Second-order bounds on the dipole moment μ_z of BeAl⁺

BeAl⁺ has a bond of 2.84 Å, with z pointing from Be to Al. Ĥ is the Coulomb Hamiltonian of 4 electrons in all 16 6-31G orbitals outside a frozen core of 12 electrons, where Hartree–Fock (RHF) fills 5σ² 6σ². Its rounded integrals define a finite-basis problem, not the continuum one. Energies are in Eh, with totals counted from E(RHF) = −256.232 Eh. The Fock levels are 5σ −0.640 (77% on Al), 6σ −0.485 (61% on Be), 7σ −0.173, 2π −0.173, 3π −0.087 (82% on Be), 8σ −0.025, 9σ 0.055, 4π 0.133, 10σ 0.141, 11σ 0.265, 5π 0.280 and 12σ 0.399. Percentages are uncertified weights of orbitals on atoms and, below, of vectors in excitations i → a of the RHF determinant (only the largest are listed).

ψ is the lowest of 1568 ¹A₁ states (in C₂v), and A is the dipole moment μ_z, Σqz over all charges q, about the centre of nuclear charge (in D). Operators are projected on these states. Enclose ⟨A⟩ in ψ with a width quadratic in the error of the trial states φ: the normalized Møller–Plesset wavefunctions through a given order. A sharp floor under the second level may be used. Bounds are rounded outwards. Widths are taken from the printed bounds; other table entries, intermediate steps and diagnostics use unrounded values.

As exceptions, shares of the width and ratios quoted in the text come from the printed numbers. The bound s on the sine of φ's angle to ψ is rounded up.

The one-electron matrix of A has the rounded eigenvalues −12.15, −6.47, …, 13.04, 17.31, and the frozen electrons add −11.23. Filling the unrounded ones from either end with 2 pairs gives A₋ = −48.5 ≤ A ≤ A₊ = 49.5. The second ¹A₁ level (80% 6σ → 7σ), rounded down, is β = 0.093. A verified Cholesky factorization of Ĥ − β plus a rank-one term proves that only ψ lies below it (this step needs the whole matrix, and is not timed below). Let E and a be the means in φ, r = (Ĥ − E)φ, σ = ‖r‖ and f = (A − a)φ. By Temple and Eckart, the sine of φ's angle to ψ is at most s = σ/√(σ² + (β − E)²).

For x ⊥ φ, subtracting [Ĥ, |x⟩⟨φ| − |φ⟩⟨x|] from A leaves ⟨A⟩ unchanged since ψ is an eigenstate (the hypervirial theorem). In φ, the mean becomes a′ = a − 2⟨r, x⟩ and the spread ρ = ‖f − Kx‖, where K is Ĥ − E projected off φ. Splitting ψ along and across φ then puts ⟨A⟩ between a′ ∓ 2sρ + s²(A∓ − a′ ∓ 2σ‖x‖), and solving Kx ≈ f removes the term linear in s.

Order 6 has E = −0.0777 and σ = 0.005237, so s = 0.005237/√(0.005237² + 0.1707²) ≈ 0.0307. It has a = −0.7600, ‖f‖ = 7.783 and ⟨r, f⟩ = −0.00215. On f, K has mean 0.20234 and root mean square 0.21602, so the best multiple is x = (0.20234/0.21602²) f = 4.34 f, with ρ = 7.783×√(1 − (0.20234/0.21602)²) ≈ 2.73. With x minimizing ρ among m vectors f, Kf, …:
m | ms | ρ | ‖x‖ | a′ | 2sρ | lower | upper
0 | – | 7.78 | 0 | −0.7600 | 0.477 | −1.3 | −0.2
1 | 5 | 2.73 | 33.7 | −0.7414 | 0.167 | −0.96 | −0.52
2 | 11 | 1.44 | 39.1 | −0.7286 | 0.0882 | −0.87 | −0.59
4 | 19 | 0.382 | 41.9 | −0.7195 | 0.0235 | −0.79 | −0.64
8 | 28 | 0.0395 | 42.3 | −0.7179 | 0.00242 | −0.766 | −0.667
16 | 41 | 0.000875 | 42.3 | −0.7179 | 5.37×10⁻⁵ | −0.764 | −0.670

At m = 8 the bounds are −0.7179 − 0.00242 − 0.000940×(47.78 + 0.44) and −0.7179 + 0.00242 + 0.000940×(50.22 + 0.44). The two terms in ρ are then 4.9% of the width, against 87% at m = 0. The last x is 84% 6σ → 7σ, and its largest contributions to a′ − a are −0.038 (6σ → 7σ), 0.012 (5σ² 6σ → 7σ 2π²) and 0.012 (6σ² → 7σ 8σ).

Diagonalization gives −0.7182, from which these errors are counted. Each row uses the first m within 15% of its best width, and the last column divides its width by 1.67, the distance from RHF's −2.39 to the uncertified true −0.72 (A₋ or A₊ marks a bound no better than that):
φ | dimension | σ | s | error of a | of the last a′ | width at m = 0 | m used | lower | upper | relative width
RHF | 1 | 0.212 | 0.917 | −1.7 | 2.0 | 98 | 0 | A₋ | A₊ | 59
order 1 | 163 | 0.0914 | 0.511 | −1.6 | 0.27 | 45 | 4 | −17 | 17 | 20
order 2 | 1568 | 0.0488 | 0.283 | −1.1 | 0.078 | 18 | 4 | −5.3 | 4.2 | 5.7
order 3 | 1568 | 0.0283 | 0.166 | −0.63 | 0.023 | 8.0 | 4 | −2.3 | 1.0 | 2.0
order 4 | 1568 | 0.0165 | 0.0967 | −0.32 | 0.0061 | 4.1 | 8 | −1.19 | −0.22 | 0.58
order 6 | 1568 | 0.00524 | 0.0307 | −0.042 | 0.00030 | 1.1 | 8 | −0.766 | −0.667 | 0.059
order 8 | 1568 | 0.00140 | 0.00820 | 0.016 | 3.0×10⁻⁵ | 0.27 | 16 | −0.7214 | −0.7147 | 0.0040

For RHF the commutator gains less than 15%. From order 1 to order 8, s falls 62-fold, the plain width 170-fold and the corrected one 5100-fold. The RHF value, −2.38716, is first excluded by order 3, and order 8 proves that correlation in this space raises ⟨A⟩ by 1.6657 to 1.6725 D. ⟨A⟩ is negative, as order 4 is the first to prove. Of the uncertified shift, 1.67, changes of occupation (chiefly 5σ −0.103, 6σ −0.200, 7σ +0.088, 2π +0.084 and 3π +0.074) supply 0.10. The other 1.57 is off-diagonal, A_pq times the density matrix, with its largest terms from 6σ–7σ (2×6.46×0.0889 ≈ 1.1), 7σ–8σ (2×8.28×0.0107 ≈ 0.18) and 2π–3π (4×5.65×0.00770 ≈ 0.17).

Changing Be–Al from 2.84 Å, with new orbitals, order 8 gives:
Be–Al | RHF | range | s | m | ρ | a′ | lower | upper
2.50 Å | −3.35 | [−46.2, 46.4] | 0.011 | 16 | 0.0018 | −1.387 | −1.393 | −1.381
3.30 Å | −0.89 | [−52, 54] | 0.0080 | 16 | 0.0013 | 0.5626 | 0.5592 | 0.5661
3.80 Å | 0.73 | [−56, 59] | 0.0081 | 16 | 0.0012 | 1.9724 | 1.9686 | 1.9762
4.50 Å | 2.75 | [−61, 66] | 0.0074 | 16 | 0.0012 | 3.6414 | 3.6379 | 3.6448

So ⟨A⟩ rises at each step from 2.50 Å to 4.50 Å, and it has opposite signs at 2.84 Å and 3.30 Å.